Relaxation rate of a birth–death process with self-repressed production

A count n = 0, 1, 2, … rises by one at rate b(n) = 20/(n + 2) (self-repressed production) and falls by one at rate d(n) = 0.25n + 40n/(n² + 9) (decay + substrate-inhibited removal). Bound the generator's gap Δ, with no cut-off on n.

Bounds are rounded outwards (lower ones down, upper ones up), and the constant B in Hardy's inequality is rounded up. Percentages come from the printed bounds.

For any observable f, the differences f(n+1) − f(n) decay under a tridiagonal matrix whose row n is −d(n), a(n) = b(n) + d(n+1), −b(n+1). Constants drop out, so its lowest level is Δ. A positive trial vector with successive ratios v(n) gives Chen's Barta-type bound Δ ≥ inf κ(n), κ = a(n) − d(n)/v(n−1) − b(n+1)v(n).
With v = 1, κ = (n⁶ + 7n⁵ − 45n⁴ − 675n³ + 1494n² + 8238n + 16380)/[4(n + 2)(n + 3)(n² + 9)(n² + 2n + 10)], and runs 91/12, 635/156, 275/156, 0.65, 0.209, 83/1428, 23/1044, 0.0282, 0.0483, …. Its least value is at n = 6, so Δ ≥ 23/1044.
With v = 5/3, κ = (6n⁷ + 57n⁶ + 475n⁵ + 3595n⁴ − 1801n³ + 40478n² + 83610n + 101700)/[60(n + 2)(n + 3)(n² + 9)(n² + 2n + 10)], and runs 113/36, 2.44, 1.76, 1.39, 1.26, 1.24, 1.27, 1.33, …. Its least value is at n = 5, so Δ ≥ 1.24.

From π(n+1)/π(n) = b(n)/d(n+1), the equilibrium π runs 0.1133, 0.2666, 0.2672, 0.1801, 0.0974, 0.0455, 0.0190, 0.0072, 0.0025, …, with median 2. Hardy's inequality gives Δ ≥ 1/(4B), where B is the largest product of a tail's probability and the resistance Σ1/(πb) between it and the median. From the unrounded π, the largest on each side are 0.380 × 0.563 for n ≤ 1 and 0.0754 × 5.22 for n ≥ 5. So Δ ≥ 1/(4 × 0.394) ≥ 0.634.

To force κ ≥ x, take p(n) = b(n+1)v(n) from the pivots p(n) = a(n) − x − b(n)d(n)/p(n−1). Long values of b, d and a are shown to five digits, but used unrounded:
n | b | d | a | p at x = 1.4, rounded down | at 1.42, up
0 | 10 | 0 | 14.25 | 12.8 | 12.9
1 | 20/3 | 4.25 | 1039/78 | 9.7 | 9.71
2 | 5 | 173/26 | 149/12 | 7.58 | 7.58
3 | 4 | 89/12 | 11.4 | 6.08 | 6.07
4 | 10/3 | 7.4 | 2135/204 | 5 | 4.99
5 | 20/7 | 485/68 | 407/42 | 4.21 | 4.19
6 | 2.5 | 41/6 | 1053/116 | 3.61 | 3.59
7 | 20/9 | 763/116 | 5654/657 | 3.15 | 3.12
8 | 2 | 466/73 | 8.25 | 2.79 | 2.74
9 | 20/11 | 6.25 | 7.9879 | 2.51 | 2.43
10 | 5/3 | 1345/218 | 1217/156 | 2.3 | 2.15
11 | 20/13 | 319/52 | 5089/663 | 2.17 | 1.87
12 | 10/7 | 313/51 | 7.5999 | – | 1.5
13 | 4/3 | 2197/356 | 1861/246 | – | 0.66
14 | 1.25 | 511/82 | 295/39 | – | −5.65
As p(11) ≥ (3/2)b(12), continue with v = 3/2. Then κ(12 + j) − 1.4 ≥ (5j⁷ + 386j⁶ + 12564j⁵ + 222690j⁴ + 2296165j³ + 13446124j² + 39198726j + 37202940)/[60(j + 15)(j + 14)(j² + 24j + 153)(j² + 26j + 178)] ≥ 0, so Δ ≥ 1.4. The pivot −5.65 shows that a finite block has a level at or below 1.42, so Δ ≤ 1.42.

The same two tests, with x optimized:
pivots kept | tail v | Δ ≥ | Δ ≤ | width over the best upper bound | seconds
3 | 17/10 | 1.24 | 5.39 | 294% | 0.4
5 | 17/10 | 1.24 | 2.80 | 111% | 0.4
8 | 5/3 | 1.369 | 1.71 | 24% | 0.4
11 | 3/2 | 1.4066 | 1.461 | 3.9% | 0.3
14 | 11/8 | 1.41059 | 1.4152 | 0.33% | 0.3
16 | 4/3 | 1.41066 | 1.41122 | 0.040% | 0.4
19 | 9/7 | 1.41067 | 1.41069 | 0.0014% | 0.4

So 1.41067 ≤ Δ ≤ 1.41069, a width of 0.0014% of the upper bound. Hardy reaches 45% of that bound, and v = 5/3 reaches 88%. The test function n has ⟨b⟩/Var n ≈ 5.49/2.31, about 1.68 times that bound (uncertified).